Bounds on the pair-binding energy of a ring of 9 sites with bonds to first and second neighbours in the attractive Hubbard model

The nine sites have one orbital each, and the 18 bonds are 1–2–…–9, 1–3, 1–8, 1–9, 2–4, 2–9, 3–5, 4–6, 5–7, 6–8 and 7–9. The Hamiltonian is H = −t Σ hᵢⱼ + U Σ nᵢ↑nᵢ↓, where hᵢⱼ = Σσ (c†ᵢσ cⱼσ + h.c.) hops along a bond. Here t = −1 and U = −6, so energies are in units of |t|.

E(N) is the lowest energy of this finite lattice model with N electrons and any spin. We bound Δ = E(8) + E(6) − 2E(7).

Bounds are rounded outwards (lower ones down, upper ones up). Differences and percentages come from the printed numbers.

The one-electron levels are −2 (twice), −1.532 (twice), −0.347 (twice), 1.879 (twice) and 4, so seven free electrons leave an open shell, with three in the two orbitals at −1.532.

energy | N = 6 | N = 7 | N = 8 | second difference
free electrons | −11.064 | −12.596 | −14.128 | 0.000
least interaction energy | −18 | −18 | −24 | −6
best determinant found (upper bounds) | −21.109 | −23.350 | −27.952 | −2.361
Lanczos vector (upper bounds) | −22.601 | −24.551 | −29.744 | −3.243

The Lanczos vectors have spins 0, 1/2 and 0. To prove Δ < 0, a lower bound on E(7) must exceed the mean of its neighbours' upper bounds, −26.1725. For each N we minimize ⟨H⟩ over moments for which ⟨A†B⟩ is a positive semidefinite matrix and ⟨A†(Σnᵢ − N)⟩ = 0, averaging over the 18 permutations of the sites that preserve H, and verify the dual solution in interval arithmetic. For N = 7 every multiplet has a member with total Sᶻ = ½, so that is fixed too. At odd N, operators that lead to an impossible sector are set to annihilate the state. Rung 0 draws A and B from 1, cᵢσ, nᵢ, nᵢ↑nᵢ↓, cᵢ↑cᵢ↓ and the spins Sᵢ, and each later rung adds a family, all together with adjoints, spin-rotated images and i ↔ j.

rung | added | most moments | seconds | E(6) ≥ | E(7) ≥ | E(8) ≥ | Δ ≥ | Δ ≤
0 | – | 43 | 0.08 | −29.065 | −30.597 | −38.129 | −18.092 | 8.849
1 | nᵢ↓cᵢ↑ on the 9 sites | 59 | 0.09 | −23.825 | −26.599 | −31.223 | −5.946 | 0.853
2 | c†ⱼ↓cᵢ↑cᵢ↓ on the 18 bonds | 189 | 0.3 | −23.603 | −26.378 | −30.922 | −5.423 | 0.411
3 | nᵢcⱼ↑ on the 18 bonds | 391 | 0.9 | −22.885 | −25.486 | −30.127 | −3.910 | −1.373
4 | c†ᵢσ cⱼσ′ and cᵢσ cⱼσ′ on the 18 bonds | 571 | 1.7 | −22.885 | −25.483 | −30.127 | −3.910 | −1.379
5 | c†ₖ↓cᵢ↑cᵢ↓ on the 18 pairs i, k two bonds apart | 823 | 4.0 | −22.807 | −25.319 | −30.011 | −3.716 | −1.707
6 | nᵢcₖ↑ on the 18 pairs i, k two bonds apart | 931 | 9.8 | −22.749 | −25.218 | −29.968 | −3.615 | −1.909
7 | Sᶻᵢcⱼ↑ + S⁻ᵢcⱼ↓ on the 18 bonds | 1364 | 24 | −22.722 | −25.155 | −29.936 | −3.556 | −2.035

Rung 3 is the first to prove Δ < 0, so no chemical potential makes N = 7 the ground state. Moving one electron between two separate copies that hold 7 each lowers their total energy by 2.035 to 3.556. The last brackets on the three energies are 0.121, 0.604 and 0.192 wide, which makes that on Δ 1.521 wide, or 47% of the trial states' |Δ|.

Rung 7 gives these bounds when it is told less about the sector. With only the mean number fixed, it admits an equal mixture of 6 and 8 electrons, so no list of operators could prove Δ < 0.

rung 7 with | E(6) ≥ | E(7) ≥ | E(8) ≥ | Δ ≥ | Δ ≤
no condition on Sᶻ | −22.722 | −26.372 | −29.936 | −3.556 | 0.399
only ⟨Σnᵢ⟩ = N | −22.722 | −26.372 | −29.936 | −3.556 | 0.399

These are some of the last rung's uncertified moments, with the symmetry-averaged trial states' in brackets.

moment | N = 6 | N = 7 | N = 8
⟨n₁⟩ | 0.667 (0.667) | 0.778 (0.778) | 0.889 (0.889)
Σ⟨nᵢ↑nᵢ↓⟩ | 2.480 (2.480) | 2.610 (2.518) | 3.307 (3.292)

Around other electron numbers, rung 7 gives:

N | E(N) ≥ | E(N) ≤ | Δ ≥ | trial Δ | Δ ≤
3 | −9.844 | −9.697 | – | – | –
4 | −15.274 | −15.229 | 2.979 | 3.565 | 3.655
5 | −17.635 | −17.196 | −3.604 | −3.438 | −2.560
6 | −22.722 | −22.601 | 2.412 | 3.455 | 3.697
7 | −25.155 | −24.551 | −3.556 | −3.243 | −2.035
8 | −29.936 | −29.744 | 2.077 | 3.247 | 3.631
9 | −32.256 | −31.690 | −3.170 | −2.737 | −1.605
10 | −36.614 | −36.373 | 1.805 | 2.863 | 3.345
11 | −38.685 | −38.193 | – | – | –